Choosing moments to bound the energy of a 12-site piece of the triangular lattice in the extended Hubbard model

The sites, with one orbital each, lie on a triangular grid:

   1   2   3   4
 5       6       7   8
   9  10      11  12

The 15 nearest-neighbour bonds are 1–2–3–4, 7–8, 9–10, 11–12, 1–5, 2–6, 3–6, 4–7, 5–9, 6–10, 7–11, 7–12 and 8–12. The Hamiltonian is H = −t Σ hᵢⱼ + U Σ nᵢ↑nᵢ↓ + V Σ (nᵢ − 1)(nⱼ − 1), where hᵢⱼ = Σσ (c†ᵢσ cⱼσ + h.c.) hops along a bond. Here t = 1, U = 8 and V = 2 on the bonds, so energies are in units of t.

E₀ is the lowest energy of this finite lattice model with 10 electrons. Which of eight families of constraints raise a lower bound on it most?

Bounds are rounded outwards (lower ones down, upper ones up), and in the table of candidates, shares between 1.5% and 2% are rounded down. Unless stated otherwise, gaps and percentages come from the printed numbers.

The one-electron levels are −2.742, −2.453, −1.494, −1, −0.569, 0, 0.592, 1, 1.199, 1.506, 1.962 and 2, so 10 free electrons close a shell below a gap of 0.569, at a total of −16.52. With the interaction, the best determinant found, with Sᶻ = 1, gives E₀ ≤ −7.355, and a Lanczos vector of spin 1 over 627,264 determinants gives E₀ ≤ −9.311. Their difference, 1.956, serves as the correlation energy.

A ground state makes the matrix ⟨A†B⟩ positive semidefinite for A, B in any list of operators, and has ⟨A†(Σnᵢ − 10)⟩ = 0, so the least ⟨H⟩ under these conditions is a lower bound. The first list has 1, cᵢσ, nᵢ, nᵢ↑nᵢ↓, cᵢ↑cᵢ↓, the spins Sᵢ and their adjoints. Averaging over spin rotations and the four permutations of the sites that preserve H leaves 257 unknown moments, and the bound is −18.076. No state has the optimal moments found. They make site 5 empty, single and double with probabilities p₀ = 0.130, p₁ = 0.870 and p₂ = 0.000, for which Cauchy–Schwarz limits √(⟨h₁₅⟩² + ⟨h₅₉⟩²) to √(8p₁)(√p₀ + √p₂) = 0.95, yet they have √(1.357² + 1.154²) = 1.78.

At site 2 the equations of motion are
  [c₂↑, H] = −c₁↑ − c₃↑ − c₆↑ + 8n₂↓c₂↑ + φc₂↑,
  [n₂↓c₂↑, H] = 8n₂↓c₂↑ + φn₂↓c₂↑ − (n₂↓c₁↑ − S⁻₂c₁↓ + c†₁↓c₂↑c₂↓) − (n₂↓c₃↑ − S⁻₂c₃↓ + c†₃↓c₂↑c₂↓) − (n₂↓c₆↑ − S⁻₂c₆↓ + c†₆↓c₂↑c₂↓),
where φ = 2(n₁ − 1) + 2(n₃ − 1) + 2(n₆ − 1) is the potential of the other sites.
They suggest some of these eight candidates, each taken together with adjoints, spin-rotated images and i ↔ j:
- Hubbard operators: nᵢ↓cᵢ↑ on the 12 sites
- bond hops: c†ᵢσ cⱼσ′ on the 15 bonds
- spin-dressed electrons: Sᶻᵢcⱼ↑ + S⁻ᵢcⱼ↓ on the 15 bonds
- pair-dressed holes: c†ⱼ↓cᵢ↑cᵢ↓ on the 15 bonds
- electron triples: cᵢ↑cᵢ↓cⱼ↑ on the 15 bonds
- spin twists: Sᵢ×Sⱼ on the 15 bonds
- distant charge dressings: nᵢcₖ↑ on the 15 pairs i, k two bonds apart
- three-site density matrices: ρ ⪰ 0 on the 19 connected triples

Each round tries every candidate left. The table gives the share of the remaining gap that it closes, and the best is kept. A row ends when its family is kept. We stop after six rounds. Figures for sets whose bounds aren't printed use unrounded values.

candidate | round 1 | round 2 | round 3 | round 4 | round 5 | round 6
Hubbard operators | 46% | 8% | 19% | 22%
bond hops | 72%
spin-dressed electrons | 0% | 11% | 23%
pair-dressed holes | 24% | 3% | 0.2% | 9% | 9% | 10%
electron triples | 0% | 9% | 3% | 1% | 1.5% | 1%
spin twists | 0% | 1% | 14% | 1% | <0.1% | 0%
distant charge dressings | 6% | 0.1% | 0% | 3% | 10%
three-site density matrices | 72% | 39%

round | added | moments | largest block | seconds for the kept set | E₀ ≥ | gap/correlation energy
1 | bond hops | 664 | 34 | 0.3 | −11.730 | 124%
2 | three-site density matrices | 1334 | 34 | 1.6 | −10.792 | 76%
3 | spin-dressed electrons | 1557 | 34 | 2.7 | −10.452 | 58%
4 | Hubbard operators | 1695 | 34 | 2.6 | −10.198 | 45%
5 | distant charge dressings | 2363 | 51 | 8.5 | −10.110 | 41%
6 | pair-dressed holes | 3210 | 69 | 15 | −10.031 | 37%

The spin-dressed electrons work together with the bond hops: they raise the bound by under 0.001 in round 1, but by 0.274 in round 2. Once the bond hops are in, the gain from three-site density matrices falls from 6.342 to 0.938. Leaving one family out of the final set multiplies its gap by 1.14 (bond hops), 1.78 (three-site density matrices), 1.42 (spin-dressed electrons), 1.38 (Hubbard operators), 1.12 (distant charge dressings) and 1.11 (pair-dressed holes).

Here are some uncertified moments of the optima found, beside the symmetry-averaged trial state's. Some spin correlations are left out.

moment | round 1 | round 2 | round 6 | trial state
⟨n₁⟩ | 0.847 | 0.852 | 0.862 | 0.919
⟨n₂⟩ | 0.833 | 0.815 | 0.808 | 0.788
⟨n₃⟩ | 0.813 | 0.828 | 0.812 | 0.799
⟨n₄⟩ | 0.848 | 0.878 | 0.870 | 0.890
⟨n₅⟩ | 0.840 | 0.838 | 0.862 | 0.907
⟨n₁↑n₁↓⟩ | 0.029 | 0.050 | 0.054 | 0.060
⟨n₂↑n₂↓⟩ | 0.037 | 0.052 | 0.058 | 0.057
⟨n₃↑n₃↓⟩ | 0.033 | 0.052 | 0.056 | 0.053
⟨n₄↑n₄↓⟩ | 0.025 | 0.037 | 0.037 | 0.019
⟨n₅↑n₅↓⟩ | 0.030 | 0.050 | 0.053 | 0.051
⟨h₁₂⟩ | 0.905 | 0.961 | 0.905 | 0.793
⟨h₁₅⟩ | 1.006 | 1.063 | 1.022 | 1.047
⟨h₂₃⟩ | 0.826 | 0.870 | 0.882 | 0.983
⟨h₂₆⟩ | 0.835 | 0.881 | 0.819 | 0.763
⟨h₃₄⟩ | 0.907 | 0.942 | 0.867 | 0.576
⟨S₁·S₂⟩ | – | −0.265 | −0.208 | −0.169
⟨S₁·S₅⟩ | – | −0.331 | −0.328 | −0.432
⟨S₂·S₃⟩ | – | −0.192 | −0.184 | −0.231
⟨S₂·S₆⟩ | – | −0.184 | −0.154 | −0.081

The mean occupations per one-electron orbital, each rounded on its own, are:

level | round 1 | round 2 | round 6 | trial state
−2.742 | 1.888 | 1.901 | 1.797 | 1.793
−2.453 | 1.932 | 1.931 | 1.822 | 1.789
−1.494 | 1.877 | 1.865 | 1.718 | 1.667
−1.000 | 1.441 | 1.467 | 1.527 | 1.616
−0.569 | 0.932 | 0.996 | 1.186 | 0.946
0.000 | 0.841 | 0.947 | 0.991 | 1.000
0.592 | 0.168 | 0.127 | 0.203 | 0.346
1.000 | 0.036 | 0.063 | 0.127 | 0.193
1.199 | 0.192 | 0.152 | 0.154 | 0.153
1.506 | 0.150 | 0.150 | 0.148 | 0.158
1.962 | 0.169 | 0.150 | 0.143 | 0.137
2.000 | 0.374 | 0.251 | 0.185 | 0.200

With the multipliers checked in interval arithmetic, the families kept give −10.031 ≤ E₀ ≤ −9.311. For other values of V, here is the bracket with the first list and Hubbard operators, and the share of it that one more family closes.

V | 0 | 1 | 4 | 8
E₀ ≤ | −8.395 | −8.776 | −12.017 | −42.759
E₀ ≥ | −10.271 | −12.026 | −20.215 | −53.193
bond hops | 8% | 42% | 69% | 33%
spin-dressed electrons | 58% | 33% | 2% | 4%
pair-dressed holes | 6% | 5% | 2% | 5%
electron triples | 0% | 39% | 6% | 34%
spin twists | 0% | 0% | 0% | 0%
distant charge dressings | 12% | 33% | 50% | 34%
three-site density matrices | 59% | 70% | 60% | 94%